⁴⁶Sc in Elliott's model with Majorana exchange and pairing: Casimir bounds

⁴⁶Sc is modelled as one proton and five neutrons in the pf shell, a finite basis of ten oscillator orbitals, outside ⁴⁰Ca. In MeV,
H = −0.02 Q·Q − 0.5 M − 0.2 P,
where Q = Σ √(16π/5) r²Y₂ is Elliott's quadrupole operator within the shell (oscillator length 1), M sums the exchange of positions over all pairs, and P is isovector pairing, which has the eigenvalue 10 on one fully coherent L = S = 0 pair. Bound the ground-state energy E.

After allowing for any numerical error, bounds are rounded outwards (lower ones down, upper ones up). Gaps come from the printed numbers.

E is at least the sum of the terms' separate minima, which group theory bounds. Q·Q = 4C − 3L(L + 1) ≤ 4C, with the SU(3) Casimir C = λ² + μ² + λμ + 3λ + 3μ. The orbital symmetry is a Young diagram of 6 boxes, with at most four columns (for the four spin–isospin states), the first two holding at least 5. Its greatest C comes from giving its rows to orbitals (n_z, n_x, n_y) in an extreme order, with λ = Σ(n_z − n_x) and μ = Σ(n_x − n_y). For [3 2 1],
3·(3,0,0) + 2·(2,1,0) + (2,0,1) = (15, 2, 1), so (λ, μ) = (13, 1) and C = 225.
Another order gives 3·(3,0,0) + 2·(2,1,0) + (1,2,0) = (14, 4, 0), so (λ, μ) = (10, 4) and C = 198.
M is fixed by the diagram, as pairs in a row minus pairs in a column: 4 − 4 = 0.
The six diagrams are:
diagram | quanta | (λ, μ) | C | M | −0.08 C − 0.5 M
[3 2 1] | (15, 2, 1) | (13, 1) | 225 | 0 | −18
[3 1 1 1] | 3·(3,0,0) + (2,1,0) + (2,0,1) + (1,2,0) = (14, 3, 1) | (11, 2) | 186 | −3 | −13.38
[2 2 2] | 2·(3,0,0) + 2·(2,1,0) + 2·(2,0,1) = (14, 2, 2) | (12, 0) | 180 | −3 | −12.9
[2 2 1 1] | 2·(3,0,0) + 2·(2,1,0) + (2,0,1) + (1,2,0) = (13, 4, 1) | (9, 3) | 153 | −5 | −9.74
[2 1 1 1 1] | 2·(3,0,0) + (2,1,0) + (2,0,1) + (1,2,0) + (1,1,1) = (12, 4, 2) | (8, 2) | 114 | −9 | −4.62
[1 1 1 1 1 1] | (3,0,0) + (2,1,0) + (2,0,1) + (1,2,0) + (1,1,1) + (0,3,0) = (9, 7, 2) | (2, 5) | 60 | −15 | 2.7

The SO(5) quasi-spin Casimir gives P = (6 − v)(40 − v)/8 + [t(t + 1) − T(T + 1)]/2, when v nucleons of isospin t are unpaired. For T ≥ 2, its greatest values are 24 at (v, t, T) = (0, 0, 3), 17 at (2, 1, 2), 16 at (2, 0, 2), 14 at (2, 1, 3) and 9 at (4, 2, 2). Together, E ≥ −18 − 0.2·24 = −22.8 MeV.

The density-matrix conditions DQG (⟨O†O⟩ ≥ 0 for O quadratic in the nucleon operators) and T1, T2 (⟨O†O + OO†⟩ ≥ 0 for cubic O), averaged over isospin with ⟨T²⟩ ≥ 6, treat the terms together. The caps Q·Q ≤ 900, M ≤ 0 and P ≤ 24 can be added to them. Gaps to the best upper bound are shares of the quadrupole energy's cap, 18 MeV, and the relaxations' means are uncertified.
method | bound | gap | ⟨Q·Q⟩ | ⟨M⟩ | ⟨P⟩ | time
separate minima | ≥ −22.80 | 23% | – | – | – | –
DQG | ≥ −26.87 | 46% | 1041.94 | 3.00 | 22.63 | 0.2 s
DQG, caps | ≥ −22.80 | 23% | 900.00 | 0.00 | 24.00 | 0.2 s
DQG, T1, T2 | ≥ −25.06 | 36% | 985.00 | 2.54 | 20.43 | 27 s
DQG, T1, T2, caps | ≥ −22.55 | 22% | 900.00 | 0.00 | 22.72 | 31 s
Hartree–Fock | ≤ −16.89 | – | 820.24 | −0.02 | 2.49 | 0.4 s
diagonalization | ≤ −18.66 | – | 885.89 | −0.01 | 4.75 | 2 s

The DQG optimum exceeds Q·Q's cap by 141.94 and M's cap by 3. Adding one cap alone raises its bound to −24.91 for Q·Q and −23.37 for M, and the other changes nothing to these digits. With T1 and T2, the optimum exceeds Q·Q's cap by 85 and M's cap by 2.54. Bounding only the mean of T² admits states of lower isospin, for which these caps needn't hold. In the best trial state, the terms fall short of their caps by 0.02·(900 − 885.89) ≈ 0.28 MeV (Q·Q), 0.5·(0 − (−0.01)) ≈ 0.01 MeV (M) and 0.2·(24 − 4.75) ≈ 3.85 MeV (P). In all, −22.55 ≤ E ≤ −18.66 MeV, with the lower bound from the row for DQG, T1, T2 and caps, whose own certificate isn't printed. Any other diagram raises the separate minima by at least 4.62, and E is at most 4.14 above them, so the ground state has weight at least 1 − 4.14/4.62 ≥ 0.10 in [3 2 1].